Bounds on the spread of a 3t₂ hole in TiH₄

TiH₄ is a regular tetrahedron with twofold axes x, y and z. It has Ti–H = 1.69 Å. Ĥ is the Coulomb Hamiltonian of 8 electrons (18 more are frozen) in 9 orbitals: 4a₁² 3t₂⁶ of Hartree–Fock (RHF) in def2-TZVP, and the lowest 5 of the 6 virtual combinations closest to the MINAO space. Its rounded integrals define a finite-basis problem, not the continuum one. Energies are in eV, with totals counted from E(RHF) = −850.602 Eh. The Fock levels are 4a₁ −13.12 (67% on H), 3t₂ −12.35 (70% on H), 1e 2.36 (100% on Ti) and 4t₂ 3.23 (71% on Ti). Percentages are uncertified weights of orbitals on sets of like atoms and, below, of vectors in excitations i → a of the RHF determinant (only the largest are listed).

ψ is the lowest of 1368 ¹A states (in D₂). An electron is suddenly removed from 3t₂. Bound the probability F(t) that the ion is left less than t above ψ, from k Lanczos steps on the normalized hole state. Their diagonal and off-diagonal elements a_k and b_k are fixed by its first 2k energy moments (ψ comes from an untimed, verified diagonalization). Bounds are rounded outwards. Widths are taken from the printed bounds; other table entries, intermediate steps and diagnostics use unrounded values.

The 3t₂ spin orbital has occupation 0.9779, and its hole spreads over 1512 ²B₃ states with mean a₁ = 12.268, against Koopmans' 12.35. The variance, b₁² = 3.747², is 58% 3t₂² → 4t₂, 27% 4a₁ 3t₂ → 4t₂ and 7.5% 4a₁² → 4t₂. By Cantelli, F(8) ≤ 3.747²/(3.747² + 4.268²) ≈ 0.436 and F(20) ≥ 7.732²/(3.747² + 7.732²) ≈ 0.809.

With a₂ = 21.602 and b₂ = 3.945, the orthonormal polynomials at t = 14 are p₁ = 1.732/3.747 = 0.4622 and p₂ = (−7.602×0.4622 − 3.747)/3.945 = −1.8405. So a line at 14 can hold at most 1/(1 + 0.4622² + 1.8405²) ≈ 0.218. It does so when the Lanczos matrix is extended to 3×3 with the diagonal element 14 − 3.945×0.4622/(−1.8405) ≈ 15.0, which gives the rounded weights 0.7078 at 10.5, 0.2173 at 14 and 0.0749 at 24.4. By the Chebyshev–Markov–Stieltjes inequalities, its weight below t, without and with that line, encloses the true one: F(14) is in [0.707, 0.926]. No gap is needed.

The chain goes on with (a, b) = (27.7, 4.9), (29.0, 9.7), …, and 32 steps take 32 ms. The table bounds F(t), and its last row the most that any cell of a fine partition of the energy axis can hold:
t | k = 1 | k = 2 | k = 4 | k = 8 | k = 16 | k = 32
8 | [0, 0.436] | [0, 0.090] | [0, 0.002] | [0, 0.001] | [0, 0.001] | [0, 0.001]
10 | [0, 0.733] | [0, 0.487] | [0, 0.036] | [0, 0.002] | [0, 0.001] | [0, 0.001]
11 | [0, 0.898] | [0, 0.897] | [0.318, 0.868] | [0.767, 0.863] | [0.859, 0.861] | [0.860, 0.861]
12 | [0, 0.995] | [0.293, 0.916] | [0.827, 0.869] | [0.856, 0.863] | [0.860, 0.861] | [0.860, 0.861]
13 | [0.036, 1] | [0.579, 0.921] | [0.850, 0.870] | [0.859, 0.865] | [0.860, 0.861] | [0.860, 0.861]
14 | [0.176, 1] | [0.707, 0.926] | [0.856, 0.872] | [0.859, 0.868] | [0.860, 0.866] | [0.860, 0.865]
16 | [0.497, 1] | [0.804, 0.937] | [0.860, 0.878] | [0.861, 0.874] | [0.866, 0.869] | [0.867, 0.868]
20 | [0.809, 1] | [0.859, 0.979] | [0.863, 0.967] | [0.867, 0.947] | [0.868, 0.929] | [0.871, 0.907]
any one line | ≤ 1 | ≤ 0.91 | ≤ 0.87 | ≤ 0.87 | ≤ 0.87 | ≤ 0.87

Diagonalization (uncertified) finds the main lines 0.86 at 10.82 (77% 3t₂ hole), 0.047 at 20.63 (21% 3t₂² → 4t₂), 0.018 at 20.98 (27% 4a₁ 3t₂² → 1e 4t₂) and 0.016 at 24.51 (43% 3t₂² → 4t₂). The widest interval left, at t = 20, is 0.63 eV from the line at 20.63. By k = 32, at least 13% of the 3t₂ hole is provably outside its strongest line.

For each hole, the same bounds on F at a window's two ends bound the weight in it:
hole | occupation | a₁ | b₁ | k | heaviest Ritz line | window | weight in it
4a₁ | 0.996 | 12.82 | 3.72 | 32 | 0.866 at 11.41 | 9 to 13 | [0.865, 0.866]
3t₂ | 0.978 | 12.27 | 3.75 | 32 | 0.860 at 10.82 | 9 to 13 | [0.860, 0.861]